Both bounds from the moments of r₁₂: a two-electron ion of nuclear charge 3 in six dimensions

In the 6D continuum, two particles around a fixed centre have, in scaled units of 9 hartrees,
H = p₁²/2 + p₂²/2 − 1/r₁ − 1/r₂ + V, with V = 1/(3r₁₂).
Bound the lowest energy E.

Final and intermediate bounds are rounded outwards (lower ones down, upper ones up), with their terms rounded in the safe direction and Δ down. Gaps come from the printed bounds.

1. The bare state. Without V the ground state is φ = exp(−0.4r₁ − 0.4r₂), at −0.16, and the next level is 48/1225 higher. That alone gives E ≥ −0.16. Convolving the two clouds gives u = r₁₂ the moments ⟨uᵏ⟩ = (5/2)ᵏΓ(3 + k/2)Γ(7 + k/2)/(720Γ(3)), so
⟨1/u⟩ = 693π/20480 ≈ 0.106305, ⟨u⟩ = 225225π/65536 ≈ 10.7966, ⟨u²⟩ = 525/4, ⟨u³⟩ ≈ 1771.32, ⟨u⁴⟩ = 26250, ⟨u⁵⟩ ≈ 423455.

2. Lower bounds. For any f(u), write ⟨f⟩φ as fφ plus a part orthogonal to φ. A state's overlap with the first is limited by its ⟨V⟩, and with the second by its excitation energy, through Cauchy–Schwarz. So E ≥ −0.16 + Δ whenever 0 < Δ < 48/1225 and ⟨f⟩²/Δ ≥ ⟨f²/V⟩ + Var f/(48/1225 − Δ).
f = 1 is Bazley's choice: ⟨1/V⟩ ≤ 32.390 allows Δ = 0.03087, so E ≥ −0.12913.
f = 1 − 0.015u: f² = 1 − 0.03u + 0.000225u², ⟨f⟩ ≥ 0.83805, ⟨f²/V⟩ ≤ 21.773 and Var f ≤ 0.003304. As 0.83805²/0.03162 ≥ 21.773 + 0.003304/(48/1225 − 0.03162), E ≥ −0.12838.
f = 1 − 0.02u + 0.0002u²: f² = 1 − 0.04u + 0.0008u² − 0.000008u³ + 0.00000004u⁴, ⟨f⟩ ≥ 0.81031, ⟨f²/V⟩ ≤ 20.312 and Var f ≤ 0.003401. As 0.81031²/0.03162 ≥ 20.312 + 0.003401/(48/1225 − 0.03162), E ≥ −0.12838.

3. Upper bounds. The trial state g(u)φ lies ⟨g′² + Vg²⟩/⟨g²⟩ above −0.16.
g = 1: E ≤ −0.16 + 0.035435 ≤ −0.12456.
g = 1 + 0.1u: g² = 1 + 0.2u + 0.01u² and g′² = 0.01, so E ≤ −0.16 + (0.01 + 0.13810)/4.4718 ≤ −0.12688.
g = 1 + 0.05u + 0.002u²: g² = 1 + 0.1u + 0.0065u² + 0.0002u³ + 0.000004u⁴ and g′² = 0.0025 + 0.0004u + 0.000016u², so E ≤ −0.16 + (0.008919 + 0.10328)/3.3920 ≤ −0.12692.

4. A local energy, for comparison. With ρ² = r₁² + r₂², ψ = φ·e^(0.0428ρ) has Hψ/ψ = −0.16 − 0.0428²/2 + 0.01712(r₁ + r₂)/ρ − 0.2354/ρ + V. Since ρ ≤ r₁ + r₂ and r₁₂ ≤ √2·ρ, E ≥ −0.16 − 0.0428²/2 + 0.01712 ≥ −0.14380.

Result: −0.12838 ≤ E ≤ −0.12692. Relative to the trial energy's rise above step 1, 0.03308, the gaps are 6.7% (constant f), 4.4% (linear f), 4.4% (quadratic f) and 51.0% (local energy).

Second case. Two particles around a fixed centre have, in scaled units of 16 hartrees,
H = p₁²/2 + p₂²/2 − 1/r₁ − 1/r₂ + V, with V = 1/(4r₁₂).

1. The bare state. As in the last case.

2. Lower bounds. Now E ≥ −0.16 + Δ whenever 0 < Δ < 48/1225 and ⟨f⟩²/Δ ≥ ⟨f²/V⟩ + Var f/(48/1225 − Δ).
f = 1 is Bazley's choice: ⟨1/V⟩ ≤ 43.187 allows Δ = 0.02315, so E ≥ −0.13685.
f = 1 − 0.024u: f² = 1 − 0.048u + 0.000576u², ⟨f⟩ ≥ 0.74088, ⟨f²/V⟩ ≤ 22.068 and Var f ≤ 0.008458. As 0.74088²/0.02425 ≥ 22.068 + 0.008458/(48/1225 − 0.02425), E ≥ −0.13575.
f = 1 − 0.04u + 0.0007u²: f² = 1 − 0.08u + 0.003u² − 0.000056u³ + 0.00000049u⁴, ⟨f⟩ ≥ 0.66001, ⟨f²/V⟩ ≤ 17.393 and Var f ≤ 0.008077. As 0.66001²/0.02428 ≥ 17.393 + 0.008077/(48/1225 − 0.02428), E ≥ −0.13572.

3. Upper bounds. The trial state g(u)φ lies ⟨g′² + Vg²⟩/⟨g²⟩ above −0.16.
g = 1: E ≤ −0.16 + 0.026577 ≤ −0.13342.
g = 1 + 0.06u: g² = 1 + 0.12u + 0.0036u² and g′² = 0.0036, so E ≤ −0.16 + (0.0036 + 0.066294)/2.7680 ≤ −0.13474.
A quadratic term would gain less than 0.00004 (uncertified).

4. A local energy, for comparison. With ρ² = r₁² + r₂², ψ = φ·e^(0.0321ρ) has Hψ/ψ = −0.16 − 0.0321²/2 + 0.01284(r₁ + r₂)/ρ − 0.17655/ρ + V. Since ρ ≤ r₁ + r₂ and r₁₂ ≤ √2·ρ, E ≥ −0.16 − 0.0321²/2 + 0.01284 ≥ −0.14768.

Result: −0.13572 ≤ E ≤ −0.13474. Relative to the trial energy's rise above step 1, 0.02526, the gaps are 8.4% (constant f), 4.0% (linear f), 3.9% (quadratic f) and 51.2% (local energy).